Error bounds on the quadrupole moment Θ_xx of cyclopropenethione

Cyclopropenethione, C₃H₂S, is the planar ring C(S)–CH–CH, numbered 1 to 3 in that order, with S4 on C1. The ring atoms lie on a circle in the yz plane, with z pointing from its centre to C1 and numbers increasing from +z towards +y, and outside bonds are radial. Its bonds, and their symmetric copies, are C1–C2 = 1.43, C2–C3 = 1.34, C1–S4 = 1.62 and C–H = 1.09 Å. Ĥ is the Coulomb Hamiltonian of 4 π electrons (32 more are frozen) in 4 orbitals: π₁² π₂² of Hartree–Fock (RHF) in cc-pVDZ, and the 2 virtual π combinations closest to the STO-3G space. Its rounded integrals define a finite-basis problem, not the continuum one. Energies are in mEh, with totals counted from E(RHF) = −512.207 Eh. The Fock levels are π₁ −538, π₂ −335 (71% on S4), π₃ 221 (50% each on C2 and C3) and π₄ 227 (61% on C1). Percentages are uncertified weights of orbitals on atoms and, below, of vectors in excitations i → a of the RHF determinant (only the largest are listed).

ψ is the lowest of 12 ¹A₁ states (in C₂v), and A is the quadrupole moment Θ_xx, ½Σq(3x² − r²) over all charges q, about the centre of nuclear charge (in ea₀²). Operators are projected on these states. Atomic orbitals are the valence STO-3G functions, projected on the active orbitals and Löwdin-orthogonalized. Enclose ⟨A⟩ in ψ from the means E, a and standard deviations σ, Δ of Ĥ, A in trial states φ: the normalized Møller–Plesset wavefunctions through a given order. A sharp floor under the second level may be used. Bounds are rounded outwards. Widths are taken from the printed bounds; other table entries, intermediate steps and diagnostics use unrounded values.

As an exception, ratios quoted in the text come from the printed numbers. Bounds on sin θ and the margin after ± are rounded up, and the worst-case cos θ down.

The one-electron matrix of A has the rounded eigenvalues −1.23, 1.63, 3.17, 3.95, and the nuclei and frozen electrons add −7.83. Filling the unrounded ones from either end with 2 pairs gives A₋ = −7.1 ≤ A ≤ A₊ = 6.5. Shell by shell, RHF gives −7.834 (nuclei and frozen electrons) + 2×1.109 (π₁) + 2×1.430 (π₂) ≈ −2.76. The determinant's Δ² = 2×1.86² (π₁ → π₄) + 2×0.346² (π₂ → π₄) ≈ 2.68², and its σ² = 160² is 32% π₁² → π₃², 22% π₁² → π₄² and 21% π₁ π₂ → π₃². The second ¹A₁ level (86% π₂ → π₄), rounded down, is β = 288. A verified Cholesky factorization of Ĥ − β plus a rank-one term proves that only ψ lies below it (this step needs the whole matrix, and is not timed below).

Write ψ = φ cos θ + χ sin θ, with χ ⊥ φ. Any admixture of levels above β adds to the spread of φ's energy, so (Temple, Eckart) tan θ ≤ σ/(β − E), which for order 1 is 61.65/(288 + 25.3): at worst, sin θ = 0.1931 and cos θ = 0.9811. If B ⪰ 0 has mean b in φ, Cauchy–Schwarz gives ⟨B⟩ ≥ ⟨ψ|B|φ⟩²/b ≥ (b cos θ − Δ sin θ)²/b for a positive bracket (Weinhold). Here a = −2.73 and Δ = 2.546. For B = A + 7.1 the bracket is 4.37×0.9811 − 2.546×0.1931 = 3.80, so ⟨A⟩ ≥ −7.1 + 3.80²/4.37 > −3.9. For B = 6.5 − A the bracket is 9.23×0.9811 − 2.546×0.1931 = 8.56, so ⟨A⟩ ≤ 6.5 − 8.56²/9.23 ≈ −1.4. Without Δ, the bound a ± (A₊ − A₋) sin θ = −2.73 ± 2.63 is 2.1 times as wide.

The same steps for each trial state, with the milliseconds taken to find it, give:
φ | dimension | ms | E | σ | a | Δ | sin θ ≤ | lower | upper
RHF | 1 | <0.1 | 0.0 | 160 | −2.76 | 2.68 | 0.486 | −5.7 | 1.6
order 1 | 9 | <0.1 | −25.3 | 61.7 | −2.73 | 2.55 | 0.194 | −3.9 | −1.4
order 2 | 12 | <0.1 | −29.4 | 29.3 | −2.72 | 2.49 | 0.0920 | −3.3 | −2.1
order 3 | 12 | 0.1 | −30.4 | 15.7 | −2.71 | 2.47 | 0.0492 | −2.96 | −2.44
order 4 | 12 | 0.1 | −30.7 | 8.67 | −2.70 | 2.46 | 0.0273 | −2.84 | −2.55
order 6 | 12 | 0.2 | −30.8 | 2.59 | −2.685 | 2.45 | 0.00814 | −2.726 | −2.645
order 8 | 12 | 0.2 | −30.8 | 0.720 | −2.683 | 2.45 | 0.00226 | −2.695 | −2.672

The RHF value, −2.7564, is first excluded by order 6, and order 8 proves that correlation in this space raises ⟨A⟩ by 0.061 to 0.085 ea₀². ⟨A⟩ is negative, as order 1 is the first to prove. The width at order 8 is 31% of 0.0736, the distance from RHF's −2.7564 to the uncertified true −2.6828.

Diagonalization (uncertified) gives E₀ = −30.84 and ⟨A⟩ = −2.6828, and locates the slack. For some of the trial states, the table compares the bound on sin θ that an exact E₀ would allow with the true value, and then shows what the error χ is made of and how much it changes ⟨A⟩:
φ | E − E₀ | Eckart's √((E − E₀)/(β − E₀)) | true sin θ | χ | cosine of χ and (A − a)φ | linear term, sin 2θ ⟨χ, Aφ⟩ | ⟨A⟩ − a
order 1 | 5.5 | 0.14 | 0.10 | 63% doubles | 0.044 | 0.022 | 0.046
order 2 | 1.4 | 0.067 | 0.055 | 47% doubles | 0.11 | 0.030 | 0.036
order 3 | 0.41 | 0.037 | 0.030 | 46% singles | 0.14 | 0.021 | 0.023
order 4 | 0.12 | 0.020 | 0.017 | 47% singles | 0.15 | 0.012 | 0.012
order 6 | 0.010 | 0.0057 | 0.0047 | 45% singles | 0.12 | 0.0027 | 0.0027

At order 2, the bound on sin θ is 1.7 times the truth: it allows for an error only 319 above E₀, while the root-mean-square excitation is 538.

With order 8's sin θ ≤ 0.00226, other observables are bounded too:
observable | range | RHF | a | Δ | lower | upper
C1–C2 π bond order, ½(u†v + v†u) summed over spin, for their atomic p_x orbitals u and v, averaged over its C₂v images | [−0.71, 0.71] | 0.4544 | 0.4114 | 0.307 | 0.4099 | 0.4128
number of promoted electrons, the total occupation of the orbitals that RHF leaves empty | [0, 4] | 0 | 0.0788 | 0.389 | 0.0770 | 0.0806